Pairing of 8 active protons in the orbits above ²⁰⁸Pb: quasi-spin bounds

Above a frozen core, the model keeps three levels (h9/2, f7/2, i13/2) at ε = 0, 0.9, 1.6 MeV, with room for Ω = 5, 4, 7 time-reversed pairs. All 8 protons are paired (seniority 0). With p_j pairs in level j, and S₊ = Σ S_j₊ creating a pair in any state,
H = 1.8 p₂ + 3.2 p₃ − G S₊S₋, G = 0.15 MeV.
Bound the lowest energy E in this sector.

Bounds are rounded outwards (lower ones down, upper ones up), and the terms that go into them to the safe side. Gaps come from the printed numbers, unless stated otherwise.

The levels are quasi-spins 5/2, 2, 7/2, with S_j₊S_j₋ = p_j(Ω_j − p_j + 1). The Fermi sea p = (4, 0, 0) gives E ≤ 0 − 0.15·(4·2) = −1.2. The total quasi-spin is ≤ 8, so its Casimir gives S₊S₋ ≤ 4·13 = 52 and E ≥ 0 − 0.15·52 = −7.8. The state φ that attains 52 fills each level to 1/4, and has energy (1/4)·29.6 − 7.8 ≤ −0.400.

Cooper pairs as bosons. Since p_j ≥ S_j₊S_j₋/Ω_j, Cauchy–Schwarz shows that each pair has at least the energy z, for any z < 0 with G Σ Ω_j/(2ε_j − z) ≤ 1. At z = −1.3069 that sum is 0.15·(5/1.3069 + 4/3.1069 + 7/4.5069) < 1, so E ≥ 4·(−1.3069) ≥ −5.228.

Cauchy–Schwarz. With weights w = 0.425, 0.279, 0.296 of sum 1, S₊S₋ ≤ Σ S_j₊S_j₋/w_j, so H ≥ Σ f_j(p_j) with convex f_j:
f₁ = −(0.15/0.425) p(6 − p), increments −1.765, −1.059, −0.353, 0.353, 1.059
f₂ = 1.8 p − (0.15/0.279) p(5 − p), increments −0.351, 0.725, 1.800, 2.875
f₃ = 3.2 p − (0.15/0.296) p(8 − p), increments −0.347, 0.666, 1.680, 2.693, 3.707, 4.720, 5.734
The 4 smallest increments end at −0.351 (next: −0.347) and give p = (3, 1, 0), so E ≥ −3.1765 − 0.3506 + 0 ≥ −3.528.

Barta. No off-diagonal element of H is positive, so E is at least the least local energy Hψ/ψ of any ψ > 0. With the amplitude Π x_j^p_j on each placement of the 4 pairs, Hψ/ψ = Σ 2ε_j p_j − G[4 + (Σ p_j/x_j)(Σ (Ω_j − p_j) x_j)]. For x = 1, 0.42, 0.29, the five lowest of the 15 fillings p and the highest are
(0, 4, 0): 7.2 − 0.15·(4 + 9.5239·7.03) ≥ −3.443
(4, 0, 0): 0 − 0.15·(4 + 4·4.71) ≥ −3.426
(0, 0, 4): 12.8 − 0.15·(4 + 13.7932·7.55) ≥ −3.421
(0, 3, 1): 8.6 − 0.15·(4 + 10.5912·7.16) ≥ −3.375
(0, 1, 3): 11.4 − 0.15·(4 + 12.7258·7.42) ≥ −3.364
(2, 0, 2): 6.4 − 0.15·(4 + 8.8966·6.13) ≥ −2.381
So E ≥ −3.443.

Two-level pieces. Write H as a sum of two pieces, each with one step of the spectrum and a share of G, so that E is at least the sum of their minima. With q pairs above level k, a piece is tridiagonal in q, for two quasi-spins that Perron–Frobenius makes maximal.
k | piece | quasi-spins | q | lowest ≥
1 | 1.8 q − 0.1035 S₊S₋ | 5/2, 11/2 | 0 to 4 | −1.9981
2 | 1.4 q − 0.0465 S₊S₋ | 9/2, 7/2 | 0 to 4 | −1.3960
Piece 1 has diagonal (−0.828, −0.27, 0.702, 2.088, 3.888) and off-diagonal −0.1035·(√88, √180, √216, √160). Shifted by 1.9981, its pivots are 1.17, 0.922, 0.610, 0.292, 0.012 > 0.
Piece 2 has diagonal (−1.116, 0.098, 1.498, 3.084, 4.856) and off-diagonal −0.0465·(√168, √252, √240, 12). Shifted by 1.3960, its pivots are 0.280, 0.197, 0.123, 0.266, 5.1 > 0.
Summing both, E ≥ −3.395.

The projected BCS state (S₁₊ + 0.38 S₂₊ + 0.24 S₃₊)⁴|0⟩/4! has a squared norm of about 19.7, the t⁴ coefficient of (1 + t)⁵ (1 + 0.1444 t)⁴ (1 + 0.0576 t)⁷. It has ⟨p⟩ ≈ 2.98, 0.587, 0.435 and, from unrounded values, Σ 2ε_j⟨p_j⟩ ≤ 2.44778 and ⟨S₊S₋⟩ ≥ 35.9856, so E ≤ 2.44778 − 0.15·35.9856 ≤ −2.9500. Barta's least and greatest local energies Hψ/ψ for a converged ψ > 0 (15 components, 10 ms) give −2.9586 ≤ E ≤ −2.9585, with ⟨p⟩ ≈ 2.98, 0.584, 0.432. That upper bound is a gain of 1.7585 MeV on the sea, of which this projected state misses 0.48%.

The column G = 0.15 gives the gap from each lower bound above to −2.9585, as a share of that gain. The other two use their own gains, and retuned, unrounded bounds.
method | G = 0.0375 | G = 0.15 | G = 0.6 | time
Casimir | 2625% | 275% | 34% | <1 ms
bosons | 163% | 129% | 22% | 40 ms
Cauchy–Schwarz | 0.53% | 32% | 21% | 30 ms
Barta | 120% | 28% | 0.87% | 30 ms
two-level pieces | 51% | 25% | 0.80% | 10 ms